Casimir bounds for Fe₆ as a sulfide-bridged prismane

All 6 sites are Fe³⁺ (s = 5/2). H = Σ J Sᵢ·Sⱼ over 12 bonds (model values, cm⁻¹):
J = 400 on 1–2, 2–4, 2–6, 3–4, 4–6, 5–6
J = 300 on 1–3, 1–5, 1–6, 2–3, 3–5, 4–5
Bound E₀, the lowest of its 46,656 energies, by splitting H into solvable pieces.

Bounds are rounded outwards (lower ones down, upper ones up). Gaps, the slack and its shares come from the printed numbers.

If H is a sum of pieces, E₀ is at least the sum of their lowest eigenvalues. S(A) sums the spins on the sites A, so S(A)² = Σ s(s+1) + 2Σ Sᵢ·Sⱼ. Two such spins of sizes a and b, coupled to c (written a ⊗ b → c), have S(A)·S(B) = [c(c+1) − a(a+1) − b(b+1)]/2. Images are under the 3 symmetries generated by (1 3 5)(2 4 6).

Minimizing each bond, E₀ ≥ −6×400×(5/2)×(5/2 + 1) − 6×300×(5/2)×(5/2 + 1) = −36750. That would need S₁·S(2,3,5,6) = −4×8.75 = −35, below its minimum −27.5.

A star is a site with some of its neighbours. A linear program shares the couplings among stars:
  100 S₁·S(2,3,5,6) ≥ −100×(5/2)×(10 + 1) = −2750; likewise S₃·S(1,2,4,5) and S₅·S(1,3,4,6)
  200 S₂·S(1,3,4,6) ≥ −200×(5/2)×(10 + 1) = −5500; likewise S₄·S(2,3,5,6) and S₆·S(1,2,4,5)
  100 S₁·S(2,3) ≥ −100×(5/2)×(5 + 1) = −1500; likewise S₃·S(4,5) and S₅·S(1,6)
Pairs in several pieces get their full J: 200 + 2×100 = 400 on 1–2; 3×100 = 300 on 1–3; 200 + 100 = 300 on 1–6; 2×200 = 400 on 2–4 (and pairs equivalent by symmetry). So E₀ ≥ −3×2750 − 3×5500 − 3×1500 = −29250. No weights do better: ⟨Sᵢ·Sⱼ⟩ = −8.75 on 1–2, 3–4, 5–6; −6.25 on 1–3, 1–5, 1–6, 2–3, 2–4, 2–6, 3–5, 4–5, 4–6 obeys all such inequalities at this energy. But it makes S(1,2,3)² = 26.25 + 2×(−8.75 − 2×6.25) = −16.25, below its minimum 0.75.

Adding triangles:
  150 S(1,2,3)² ≥ 150×(1/2)×(3/2) = 112.5; likewise S(1,5,6)² and S(3,4,5)²
  200 S(2,4,6)² ≥ 200×(1/2)×(3/2) = 150
  100 S₁·S₂ ≥ −100×(5/2)×(5/2 + 1) = −875; likewise S₃·S₄ and S₅·S₆
Pairs in several pieces get their full J: 300 + 100 = 400 on 1–2 (and pairs equivalent by symmetry). Subtract the squares' s(s+1) terms, 1950×8.75 = 17062.5. So E₀ ≥ 3×112.5 + 150 − 3×875 − 17062.5 = −19200. Bicliques such as S(1,4)·S(2,3,5,6) gain nothing.

S(A)², S(B)² and S(A)·S(B) commute, so mixed pieces are solvable too, bonded or not:
  116 S₂·S(1,3,4,6) + 28 S(1,3,4,6)² is least at 5/2 ⊗ 5 → 5/2: 116×(−15) + 28×30 = −900 [3 images]
  84 S₁·S(2,3,5) + 19 S(2,3,5)² is least at 5/2 ⊗ 11/2 → 3: 84×(−16.25) + 19×35.75 = −685.75 [3 images]
  38 S(1,2)·S(3,6) + 57 S(1,2)² − 82 S(3,6)² is least at 2 ⊗ 5 → 3: 38×(−12) + 57×6 − 82×30 = −2574 [3 images]
  30 S₂·S(1,4,6) + 7 S(1,4,6)² is least at 5/2 ⊗ 9/2 → 2: 30×(−13.75) + 7×24.75 = −239.25 [3 images]
Pairs in several pieces get their full J: 116 + 114 + 84 + 56 + 30 = 400 on 1–2; 2×84 + 56 + 2×38 = 300 on 1–3; 2×56 + 38 + 14 − 164 = 0 on 1–4; 116 + 56 + 3×38 + 14 = 300 on 1–6; 2×116 + 56 + 38 + 2×30 + 14 = 400 on 2–4 (and pairs equivalent by symmetry). Subtract the squares' s(s+1) terms, 420×8.75 = 3675. So E₀ ≥ −3×900 − 3×685.75 − 3×2574 − 3×239.25 − 3675 = −16872.

Any state's mean energy bounds E₀ from above. A collinear state with 2, 3, 5 down frustrates 1–6, 2–3, 3–5, 4–6 and gives −5×2500 − 3×1875 + 3×1875 + 2500 = −10000. In a coupled state Sᵢ acts as gᵢS(A) (projection theorem), with g = 1 at first. Joining A to B adds the energy K times the product S(A)·S(B), where K = Σ J gᵢgⱼ over the bonds between them:
  Align S(1,4) to 5: g = 1/2.
  Align S(2,5) to 5: g = 1/2.
  Align S(3,6) to 5: g = 1/2.
  S(1,4) with S(2,5), 5 ⊗ 5 → 5: product (30 − 30 − 30)/2 = −15, K = 2×400×(1/2)×(1/2) + 2×300×(1/2)×(1/2) = 350, energy −5250; g scales by 1/2 and 1/2.
  S(1,2,4,5) with S(3,6), 5 ⊗ 5 → 0: product (0 − 30 − 30)/2 = −30, K = 4×300×(1/4)×(1/2) + 4×400×(1/4)×(1/2) = 350, energy −10500.
So E₀ ≤ −5250 − 10500 = −15750, with S = 0.

method | certified E₀ | relative gap to −16029
12 bonds | ≥ −36750 | 129%
+ 66 stars | ≥ −29250 | 82%
+ 8 triangles | ≥ −19200 | 20%
+ 30 bicliques | ≥ −19200 | 20%
12 pieces as above | ≥ −16872 | 5.3%
best mixed pieces found (<0.1 s) | ≥ −16868 | 5.2%
SDP, ⟨O†O⟩ ≥ 0 for O linear in the spins (5 moments, <0.1 s) | ≥ −18653 | 16%
SDP, O quadratic (45 moments, <0.1 s) | ≥ −16052 | 0.14%
collinear | ≤ −10000 | 38%
coupled | ≤ −15750 | 1.7%
diagonalization (blocks ≤ 609, 0.4 s) | −16030 to −16029 | 0

Uncertified ⟨Sᵢ·Sⱼ⟩, averaged over images, in the ground state (coupled state in brackets): −5.47 (−3.75) on 1–2, −3.73 (−3.75) on 1–3, −1.82 (−3.75) on 1–6, −3.73 (−3.75) on 2–4. The last split's slack, −16029 + 16872 = 843, divides among its pieces by how far their means in that state (from unrounded correlations) exceed their minima:
piece | mean | minimum | share with images
84 S₁·S(2,3,5) + 19 S(2,3,5)² | −570 | −685.75 | 41%
38 S(1,2)·S(3,6) + 57 S(1,2)² − 82 S(3,6)² | −2466 | −2574 | 38%
30 S₂·S(1,4,6) + 7 S(1,4,6)² | −198 | −239.25 | 15%
116 S₂·S(1,3,4,6) + 28 S(1,3,4,6)² | −885 | −900 | 5%
Rounding makes the shares total 99%.

Diagonalization finds S = 0 for the ground state. It puts other total spins, led by 1, above −15677, so at least 352 cm⁻¹ higher.